Building a superpotential for a power-law potential in two dimensions, one function at a time

In the continuum in two dimensions, H = −∇² + V(r) (ħ = 1, mass ½), with V(r) = r⁵. Bound the lowest level E with m = 0 and with |m| = 1 by factorizing H. Errors are relative to the kinetic energy.

Bounds are rounded outwards (lower ones down, upper ones up). Errors come from the printed numbers, unless stated otherwise; those marked "under" are worst cases, rounded up.

For m = 0 and any φ(r), let A = d/dr − 1/(2r) + φ. On reduced radial functions H = A†A + L, where L = V + φ′ + φ/r − φ², so E ≥ inf L (Barta), as A†A ≥ 0. If the solution of Au = 0 has a finite norm and energy, it gives the upper bound ⟨L⟩. Maximizing inf L is a convex problem. Of 35 candidate terms, each step adds the one that does best and can be rounded and proved close to its optimum in interval arithmetic, with near ties going to the shorter formula. A few of the others, picked by rank, are compared with it, using unrounded and uncertified optima. The tables give each step's bounds, L at a few radii, and the time to round and prove the lower bound. Errors are measured from the middle of the node count's interval.

1. Alone, r leaves an error of 38%. Using r/√(4 + r²) instead would make it 1.3 times as large, and using r/(4 + r²) instead would make it 1.6 times as large. With φ = 1.3r, L = 2.6 − 1.69r² + r⁵ ≥ 1.81, tightest at r ≈ 0.88. Here u = √r exp(−0.65r²).
2. Adding r e^(−0.25r²) removes 83% of the error. That gain would be 97% as large with r/√(4 + r²), under 1% with √(1 + r) and under 1% with a constant. With φ = 3.2r − 2.01r e^(−0.25r²), L = 6.4 − 10.24r² + r⁵ − 4.02e^(−0.25r²) + 13.869r²e^(−0.25r²) − 4.0401r²e^(−0.5r²) ≥ 2.37, tightest at r ≈ 0 and 1.1. Here u = √r exp(−1.6r² − 4.02e^(−0.25r²)).
3. Adding r/(4 + r²) removes 89% of the error. That gain would be 99% as large with r e^(−r²), 34% with √(0.2 + r) and under 1% with 1/r. With φ = 2.73r − 6.7r e^(−0.25r²) + 20.843r/(4 + r²), L = 5.46 − 7.4529r² + r⁵ + 41.686/(4 + r²) − 113.80278r²/(4 + r²) − 476.116649r²/(4 + r²)² − 13.4e^(−0.25r²) + 39.932r²e^(−0.25r²) + 279.2962r²e^(−0.25r²)/(4 + r²) − 44.89r²e^(−0.5r²) ≥ 2.471, tightest at r ≈ 0.56 and 1.2.
4. Adding r/√(4 + r²) removes 89% of the error. That gain would be 74% as large with r e^(−r²). With φ = 19.5r + 2.56r e^(−0.25r²) + 50.098r/(4 + r²) − 66.6864r/√(4 + r²), φ′ = 19.5 + 1.28(2 − r²)e^(−0.25r²) − 50.098(2 + r)(r − 2)/(4 + r²)² − 266.7456/(4 + r²)^(3/2) and L ≥ 2.4825, tightest at r ≈ 0, 0.80 and 1.4.
5. Adding r/(1 + r²) removes 89% of the error. That gain would be 105% as large with r e^(−4r²) (which couldn't be rounded and proved close to its optimum). With φ = 21.7r + 4.14r e^(−0.25r²) + 51.31r/(4 + r²) − 74.9587r/√(4 + r²) + 0.0537493r/(1 + r²), φ′ = 21.7 + 2.07(2 − r²)e^(−0.25r²) − 51.31(2 + r)(r − 2)/(4 + r²)² − 299.8348/(4 + r²)^(3/2) − 0.0537493(1 + r)(r − 1)/(1 + r²)² and L ≥ 2.48375, tightest at r ≈ 0.66 and 1.2.

A validated node count gives 2.48391180 < E < 2.48391181, with a kinetic energy near 1.77.
step | lower | error | upper | error | L(0.06) | L(0.33) | L(0.66) | L(1) | L(2) | time
1 | 1.81 | 38% | 3.03 | 31% | 2.59 | 2.42 | 1.99 | 1.91 | 27.84 | 10 ms
2 | 2.37 | 6.4% | 2.495 | 0.63% | 2.38 | 2.43 | 2.46 | 2.38 | 14.18 | 50 ms
3 | 2.471 | 0.73% | 2.48446 | 0.031% | 2.481 | 2.476 | 2.473 | 2.478 | 7.104 | 0.1 s
4 | 2.4825 | 0.080% | 2.4839130 | 0.000068% | 2.4828 | 2.4848 | 2.4831 | 2.4834 | 2.788 | 0.2 s
5 | 2.48375 | 0.0091% | 2.483911811 | under 7×10⁻⁷% | 2.48385 | 2.48415 | 2.48375 | 2.48384 | 2.48554 | 0.3 s

Refitting without one term multiplies the final unrounded error by 59 (r), 18 (r e^(−0.25r²)), 120 (r/(4 + r²)), 53 (r/√(4 + r²)) and 8.9 (r/(1 + r²)). At step 3 the dual optimum (uncertified), the lowest-energy distribution that these terms can't rule out, puts probabilities 0.7624 and 0.2376 at r ≈ 0.5401 and 1.234. Its ⟨r⟩ ≈ 0.705 and ⟨V⟩ ≈ 0.715 compare with the true 0.686 and 0.710.

For |m| = 1, L = V + φ′ + 3φ/r − φ².

1. Alone, r leaves an error of 24%. Using r/√(4 + r²) instead would make it 1.4 times as large, and using r/(4 + r²) instead would make it 1.7 times as large. With φ = 1.7r, L = 6.8 − 2.89r² + r⁵ ≥ 4.89, tightest at r ≈ 1.1. Here u = r^(3/2) exp(−0.85r²).
2. Adding r e^(−0.25r²) removes 79% of the error. That gain would be 96% as large with r/√(4 + r²). With φ = 3.4r − 1.98r e^(−0.25r²), L = 13.6 − 11.56r² + r⁵ − 7.92e^(−0.25r²) + 14.454r²e^(−0.25r²) − 3.9204r²e^(−0.5r²) ≥ 5.68, tightest at r ≈ 0 and 1.2. Here u = r^(3/2) exp(−1.7r² − 3.96e^(−0.25r²)).
3. Adding r/(4 + r²) removes 87% of the error. That gain would be 99% as large with r e^(−r²). With φ = 2.7r − 7.2r e^(−0.25r²) + 23.94r/(4 + r²), L = 10.8 − 7.29r² + r⁵ + 95.76/(4 + r²) − 129.276r²/(4 + r²) − 621.0036r²/(4 + r²)² − 28.8e^(−0.25r²) + 42.48r²e^(−0.25r²) + 344.736r²e^(−0.25r²)/(4 + r²) − 51.84r²e^(−0.5r²) ≥ 5.858, tightest at r ≈ 0.71 and 1.4.

A validated node count gives 5.88464 < E < 5.88465, with a kinetic energy near 4.20.
step | lower | error | upper | error | L(0.2) | L(0.61) | L(0.93) | L(1.3) | L(2) | time
1 | 4.89 | 24% | 6.49 | 14% | 6.68 | 5.81 | 5.00 | 5.63 | 27.24 | 10 ms
2 | 5.68 | 4.9% | 5.905 | 0.48% | 5.72 | 5.86 | 5.79 | 5.75 | 15.59 | 60 ms
3 | 5.858 | 0.63% | 5.8857 | 0.025% | 5.925 | 5.863 | 5.870 | 5.861 | 9.422 | 0.1 s

At step 3 the dual optimum (uncertified), the lowest-energy distribution that these terms can't rule out, puts probabilities 0.669 and 0.331 at r ≈ 0.738 and 1.36. Its ⟨r⟩ ≈ 0.944 and ⟨V⟩ ≈ 1.69 compare with the true 0.937 and 1.68.

These factorizations alone put the excitation energy between 3.374 and 3.402.